Proving Temple's hypothesis for ¹A₁, ³B₂ and ¹B₂ in He₄H⁷⁺ (twisted bow tie, R = 1.25 bohr)

Two electrons move in the continuum around fixed nuclei: the equilateral triangles H–He(1)–He(2) and H–He(3)–He(4), of side R, point in opposite directions from H, in perpendicular planes, where R = 1.25. In atomic units Ĥ = h₁ + h₂ + 1/r₁₂, with h = −∇²/2 − 1/r_H − 2/r_He(1) − 2/r_He(2) − 2/r_He(3) − 2/r_He(4). Energies omit the nuclear repulsion, 4·2/1.25 + 2·4/1.25 + 4·4/2.3385 ≈ 19.642. The point group is D2d, with H at (0, 0, 0) and He(1) at (0.44, −0.44, 1.08) and the others placed by symmetry. In each of the sectors ¹A₁ (totally symmetric), ³B₂ (transforming like z) and ¹B₂, the levels are E₀ ≤ E₁ ≤ …, with each multiplet counted once. How much repulsion must a bound on E₁ keep for Temple's inequality to bound E₀?

Bounds are rounded outwards (lower ones and ρ down, upper ones up). Gaps and widths come from the printed numbers, and the gaps are rounded up.

For a normalized ψ of K symmetrized correlated Gaussians, λ = ⟨Ĥ⟩ is an upper bound and r = (Ĥ − λ)ψ is the residual. If λ < ρ ≤ E₁, then (Ĥ − E₀)(Ĥ − ρ) ≥ 0, which gives Temple's E₀ ≥ λ − ‖r‖²/(ρ − λ). Even with half its kinetic energy, h is certified to stay above −9.8. So with T the electrons' kinetic energy and any s > 0, Ĥ + c ≥ (T + s)/2 for c = 19.6 + s/2. Dividing the product by Ĥ + c discounts the residual's short wavelengths, and gives the weighted bound E₀ ≥ λ − μ(ρ + c)/(ρ − λ) for a certified μ ≥ 2⟨r|(T + s)⁻¹|r⟩. Both norms are rounded up far enough to cover the rounding of λ.

The states of h below −2.36 are counted by the eigenvalues above 1 of its Birman–Schwinger kernel. Expanding that in 1425 Sturmians, with a bound on the rest, shows that eigenvalue number 20 is at most 0.974, so there are only 19: 5×a₁ + 4×b₂ + 4×e + b₁ + a₂. Gaussian orbitals |i⟩ approximate those, and 2×e + 2×a₁ + 2×b₂ + b₁ more, marked °, allow for correlation. Bounds on their residuals prove h ≥ Σ eᵢ|i⟩⟨i| − 2.36(1 − P), where P projects on all 28. These are the main ones used below, with their radius about the centre of charge, their mean inverse distance from each kind of centre (which shows where they sit) and their e:

orbital | √⟨r²⟩ | ⟨1/r_H⟩ | ⟨1/r_He(1)⟩ | e
1a₁ | 1.11 | 1.26 | 0.93 | −7.003
1b₂ | 1.31 | 0.87 | 1.01 | −6.445
1e | 1.40 | 0.81 | 0.96 | −5.276
2a₁ | 1.33 | 1.35 | 0.84 | −4.744
2b₂ | 2.1 | 0.60 | 0.58 | −3.214
3b₂ | 1.9 | 0.66 | 0.58 | −3.178
4a₁ | 2.4 | 0.59 | 0.57 | −2.747
5a₁ | 2.5 | 0.56 | 0.49 | −2.434
5b₂° | 2.0 | 0.92 | 0.78 | −1.776

Without repulsion a configuration has its bare energy, the sum of its e. A state with an electron outside P is only known to lie above −7.003 − 2.36 = −9.363, a ceiling on every bound from these orbitals. Bazley's projection restores part of the repulsion: by Cauchy–Schwarz, 1/r₁₂ is at least the operator that is (Q r₁₂ Q)⁻¹ on a set Q of configurations and 0 elsewhere, so that replacement lowers every level. A bound is set either by an eigenvalue of the matrix inside Q or by something left outside. Q starts from the lowest two configurations. Each later step adds the lowest one outside if that holds the bound down, and otherwise the one that gains most at that step. The first few give a certificate: with their bare energies D on a diagonal and a rounded matrix M ≥ Q r₁₂ Q, completing squares in D + M⁻¹ − x leaves as many negative ones as there are eigenvalues below x. That is done with the exact M⁻¹ and shown rounded, without terms under 0.0005, and rounding M and x can leave it a little below the table's row for the same configurations. The conclusions use each table's last row, and not these short certificates. Each table also shows how far below λ the two bounds on E₀ fall with that ρ, rounded up.

¹A₁ has 7·8/2 (a₁⊗a₁) + 6·7/2 (b₂⊗b₂) + 6·7/2 (e⊗e) + 2·3/2 (b₁⊗b₁) + 1·2/2 (a₂⊗a₂) = 74 configurations. With K = 128 (56 s), λ = −13.192812, ‖r‖² = 0.219, s = 2, c = 20.6 and μ = 2.37×10⁻⁵.

added to Q | its bare energy | ρ set by | ρ | ρ − λ | Temple gap | weighted gap
nothing |  | (1b₂)² | −12.890 | 0.302812 | 0.724 | 0.000604
(1a₁)² | −7.003 − 7.003 = −14.006 | (1b₂)² | −12.890 | 0.302812 | 0.724 | 0.000604
(1b₂)² | −6.445 − 6.445 = −12.890 | Q's matrix | −12.198 | 0.994812 | 0.221 | 0.000201
(2a₁)² | −4.744 − 4.744 = −9.488 | Q's matrix | −12.179 | 1.013812 | 0.217 | 0.000197
(1e)² | −5.276 − 5.276 = −10.552 | Q's matrix | −12.162 | 1.030812 | 0.213 | 0.000195
1a₁ 2a₁ | −7.003 − 4.744 = −11.747 | Q's matrix | −12.152 | 1.040812 | 0.211 | 0.000193
1b₂ 2b₂ | −6.445 − 3.214 = −9.659 | Q's matrix | −12.146 | 1.046812 | 0.210 | 0.000192
all 74 |  | Q's matrix | −12.099 | 1.093812 | 0.201 | 0.000185

Dropping the repulsion already gives ρ > λ. For the first three, with x = −12.181:

rows of M | rows of M⁻¹, to four decimals | diagonal of D + M⁻¹ − x
1.429  −0.448  −0.072 | 0.7706  0.2156  0.0644 | −1.0544
−0.448  1.675  −0.246 | 0.2156  0.6704  0.1070 | −0.0386
−0.072  −0.246  1.686 | 0.0644  0.1070  0.6115 | 3.3045

The quadratic form is about 3.304(v₃ + 0.019v₁ + 0.032v₂)² − 1.056(v₁ − 0.202v₂)² + 0.0011v₂². Outside Q nothing is below 1a₁ 2a₁ at −11.747, so E₁ ≥ −12.181, against the table's −12.179.

³B₂ has 7·6 (a₁⊗b₂) + 6·5/2 (e⊗e) + 2·1 (b₁⊗a₂) = 59 configurations. With K = 128 (48 s), λ = −12.9021376, ‖r‖² = 0.137, s = 5, c = 22.1 and μ = 8.23×10⁻⁶.

added to Q | its bare energy | ρ set by | ρ | ρ − λ | Temple gap | weighted gap
nothing |  | 1b₂ 2a₁ | −11.189 | 1.7131376 | 0.0800 | 0.0000525
1a₁ 1b₂ | −7.003 − 6.445 = −13.448 | 1b₂ 2a₁ | −11.189 | 1.7131376 | 0.0800 | 0.0000525
1b₂ 2a₁ | −6.445 − 4.744 = −11.189 | Q's matrix | −10.633 | 2.2691376 | 0.0604 | 0.0000416
2a₁ 2b₂ | −4.744 − 3.214 = −7.958 | Q's matrix | −10.617 | 2.2851376 | 0.0600 | 0.0000414
2a₁ 5b₂° | −4.744 − 1.776 = −6.520 | Q's matrix | −10.610 | 2.2921376 | 0.0598 | 0.0000413
2a₁ 3b₂ | −4.744 − 3.178 = −7.922 | Q's matrix | −10.601 | 2.3011376 | 0.0596 | 0.0000412
1b₂ 4a₁ | −6.445 − 2.747 = −9.192 | Q's matrix | −10.596 | 2.3061376 | 0.0595 | 0.0000411
all 59 |  | Q's matrix | −10.575 | 2.3271376 | 0.0589 | 0.0000408

Dropping the repulsion already gives ρ > λ. For the first three, with x = −10.618:

rows of M | rows of M⁻¹, to four decimals | diagonal of D + M⁻¹ − x
2.017  −0.482  −0.017 | 0.5285  0.1361  0.0243 | −2.3015
−0.482  1.939  −0.378 | 0.1361  0.5665  0.0869 | −0.0045
−0.017  −0.378  2.491 | 0.0243  0.0869  0.4148 | 3.0748

The quadratic form is about 3.075(v₃ + 0.008v₁ + 0.028v₂)² − 2.302(v₁ − 0.059v₂)² + 0.0010v₂². Outside Q nothing is below 1a₁ 2b₂ at −10.217, so E₁ ≥ −10.618, against the table's −10.617.

¹B₂ has 7·6 (a₁⊗b₂) + 6·7/2 (e⊗e) + 2·1 (b₁⊗a₂) = 65 configurations. With K = 128 (43 s), λ = −12.370929, ‖r‖² = 0.173, s = 5, c = 22.1 and μ = 2.87×10⁻⁵.

added to Q | its bare energy | ρ set by | ρ | ρ − λ | Temple gap | weighted gap
nothing |  | 1b₂ 2a₁ | −11.189 | 1.181929 | 0.147 | 0.000265
1a₁ 1b₂ | −7.003 − 6.445 = −13.448 | 1b₂ 2a₁ | −11.189 | 1.181929 | 0.147 | 0.000265
1b₂ 2a₁ | −6.445 − 4.744 = −11.189 | (1e)² | −10.552 | 1.818929 | 0.0952 | 0.000183
(1e)² | −5.276 − 5.276 = −10.552 | Q's matrix | −10.483 | 1.887929 | 0.0917 | 0.000177
1b₂ 4a₁ | −6.445 − 2.747 = −9.192 | Q's matrix | −10.475 | 1.895929 | 0.0913 | 0.000176
1a₁ 5b₂° | −7.003 − 1.776 = −8.779 | Q's matrix | −10.468 | 1.902929 | 0.0910 | 0.000176
1b₂ 5a₁ | −6.445 − 2.434 = −8.879 | Q's matrix | −10.461 | 1.909929 | 0.0906 | 0.000175
all 65 |  | Q's matrix | −10.421 | 1.949929 | 0.0888 | 0.000172

Dropping the repulsion already gives ρ > λ. For the first three, with x = −10.484:

rows of M | rows of M⁻¹, to four decimals | diagonal of D + M⁻¹ − x
1.121  −0.161  −0.239 | 0.9447  0.1151  0.1692 | −2.0193
−0.161  1.448  −0.086 | 0.1151  0.7072  0.0634 | 0.0022
−0.239  −0.086  1.393 | 0.1692  0.0634  0.7508 | 0.6828

The quadratic form is about −2.019(v₁ − 0.057v₂ − 0.084v₃)² + 0.697(v₃ + 0.105v₂)² + 0.0011v₂². Outside Q nothing is below 1a₁ 2b₂ at −10.217, so E₁ ≥ −10.484, against the table's −10.483.

Below, E₀ is enclosed by λ and the smallest gap. Separate Ritz calculations bound E₁ from above. The width of E₀'s enclosure is given relative to the ionization energy (the ion's ground energy, from a separate trial function, less this level's upper bound: −7.000 + 13.192 = 6.192 for ¹A₁, −7.000 + 12.902 = 5.902 for ³B₂, −7.000 + 12.370 = 5.370 for ¹B₂).

sector | leading configurations of E₀ → E₁ (uncertified) | E₀ | width | E₁ | E₁ − E₀
¹A₁ | (1a₁)² (92%) → (1b₂)² (89%) | [−13.192997, −13.192812] | 0.0030% | [−12.099, −12.027] | [1.093, 1.166]
³B₂ | 1a₁ 1b₂ (over 99%) → 1b₂ 2a₁ (98%) | [−12.9021784, −12.9021376] | 0.00069% | [−10.575, −10.543] | [2.327, 2.360]
¹B₂ | 1a₁ 1b₂ (97%) → 1b₂ 2a₁ (91%) | [−12.371101, −12.370929] | 0.0032% | [−10.421, −10.355] | [1.949, 2.017]

The second Ritz value of ψ's Gaussians, −10.534 in ³B₂ and −10.348 in ¹B₂, is above E₁ and would be a false ρ. The lowest triplet is ³B₂, as the same methods give ³E ≥ −11.686, ³A₁ ≥ −11.092, ³A₂ ≥ −10.089 and at least −9.591 in every other sector.